Ground state of 15 particles with the Riesz repulsion 1/r² on a hemisphere

15 identical classical particles lie on the part z ≥ 0 of the sphere ρ² + z² = 1 (ρ is the distance from the z axis). Each of the 105 pairs adds v = 1/r², with r the straight-line distance. Enclose the lowest energy E₀ over all configurations.

Bounds, including the cost of any other n, are rounded outwards (lower ones down, upper ones up) after allowing for numerical error, which can move even a round value. Gaps come from the printed bounds.

The tangent in r² at r = 1.46 gives v ≥ 0.93826 − 0.22009r² (rounded outwards). All points lie in a ball of squared radius 1, so Σ_pairs r² ≤ 225, and E₀ ≥ 48.9. A regular 15-gon at ρ = 1 has the distances 0.416, 0.813, 1.176, 1.486, 1.732, 1.902, 1.989. Unrounded, they give v = 5.7834, 1.5112, 0.72361, 0.45268, 0.33333, 0.27639, 0.25276, so E₀ ≤ 140.1.

The best of 600 numerical descents (point group Cs), with its particles grouped by place on the meridian, and with distances and energies from the unrounded positions:
particles | ρ | z | azimuths φ (°) | nearest r | Σv within
1 | 0.011 | 1 | 20 | 0.795 | 0
5 | 0.73 to 0.74 | 0.68 to 0.69 | 56 128 200 271 343 | 0.74 to 0.77 | 9.328
9 | 1 | 0 | 0 39 80 119 160 200 240 280 319 | 0.67 to 0.68 | 30.009
Pairs between rows add 7.836 (1 with 2), 4.500 (1 with 3), 33.018 (2 with 3). The total, verified and rounded up, gives E₀ ≤ 84.691.

Let K(x, x′) = Σ_m K_m(s, s′) cos m(φ − φ′), s being the place on the meridian. If each K_m is a positive semidefinite form in a few functions of s, then Σ_ij K, with i = j included, is a sum of squares. Subtracting it and sharing the one-body terms among the pairs gives E₀ ≥ 105 min [v − 2K(x, x′) + W(x) + W(x′)] with W = −K(x, x)/14. With functions adapted to the trial configuration above, a semidefinite program picks K at sampled positions, and the minimum is then bounded rigorously on small cells that cover all positions. Its dual, the relaxed optimum, is a pair distribution that no configuration need have. The table gives its (uncertified) particle count and mean z in zones cut midway between the rows above. Gaps are relative to 15a|v′(a)| = 64.3, with a = 0.683 the median nearest distance.
functions for m = 0, 1, … | relaxed optimum | lower bound | gap | seconds
3 2 1 | 1.48 at 0.95, 1.36 at 0.57, 12.16 at 0.01 | 63.6 | 33% | 5.7
4 3 2 1 1 | 0.02 at 0.97, 4.32 at 0.78, 10.66 at ≈0 | 76.33 | 13% | 5.1
6 4 3 3 2 2 1 1 | 0.95 at 1, 5.01 at 0.68, 9.04 at ≈0 | 84.285 | 0.63% | 6.8
7 6 5 5 4 4 3 2 2 1 1 | 1 at 1, 5.06 at 0.68, 8.94 at ≈0 | 84.616 | 0.12% | 9.4
10 8 8 7 6 6 5 5 4 4 3 3 2 1 1 | 1 at 1, 5.03 at 0.68, 8.97 at ≈0 | 84.652 | 0.061% | 12

A harmonic costs nothing on a thin ring where its own sum vanishes. On the trial's largest row, the unrounded angles give Σ_ij cos m(φ − φ′) = 2×10⁻⁵, 8×10⁻⁹, 2×10⁻⁶, 0.01, 0.02, 5×10⁻⁶, 1×10⁻⁸, 0.002, 80.87, 0.002, 6×10⁻⁷, 6×10⁻⁵, 0.13, 0.16 for m = 1 to 14. Of the best kernel's gap of 0.039 (with shares from unrounded values), 47% is the trial's Σ_ij K, led by m = 5 (37%) and m = 4 (5%). Passing from sampled positions to whole cells loses 41%, and the rest is pairs above the minimum.

The number n of particles with z > cos(π/8) ≈ 0.924 is 1 in the trial and 1 in the best kernel's relaxed optimum. Once n is fixed, pairs with two, one or no particles there can have separate minima. For n = 1 a new kernel gives 14 × 0.83694 + 91 × 0.801493 ≥ 84.653. One more kernel is made for n = 0 and one for n = 2 to 15 together (45 s in all), and each n takes the best bound from any kernel, the earlier ones included:
n | E, at least
0 | 85.374
1 | 84.653
2 | 85.763
3 | 86.880
4 to 15 | 87.912
Every ground state thus has n = 1, and any other n costs at least 0.68 more. In all, 84.653 ≤ E₀ ≤ 84.691, a gap of 0.059% against the tangent's 56%.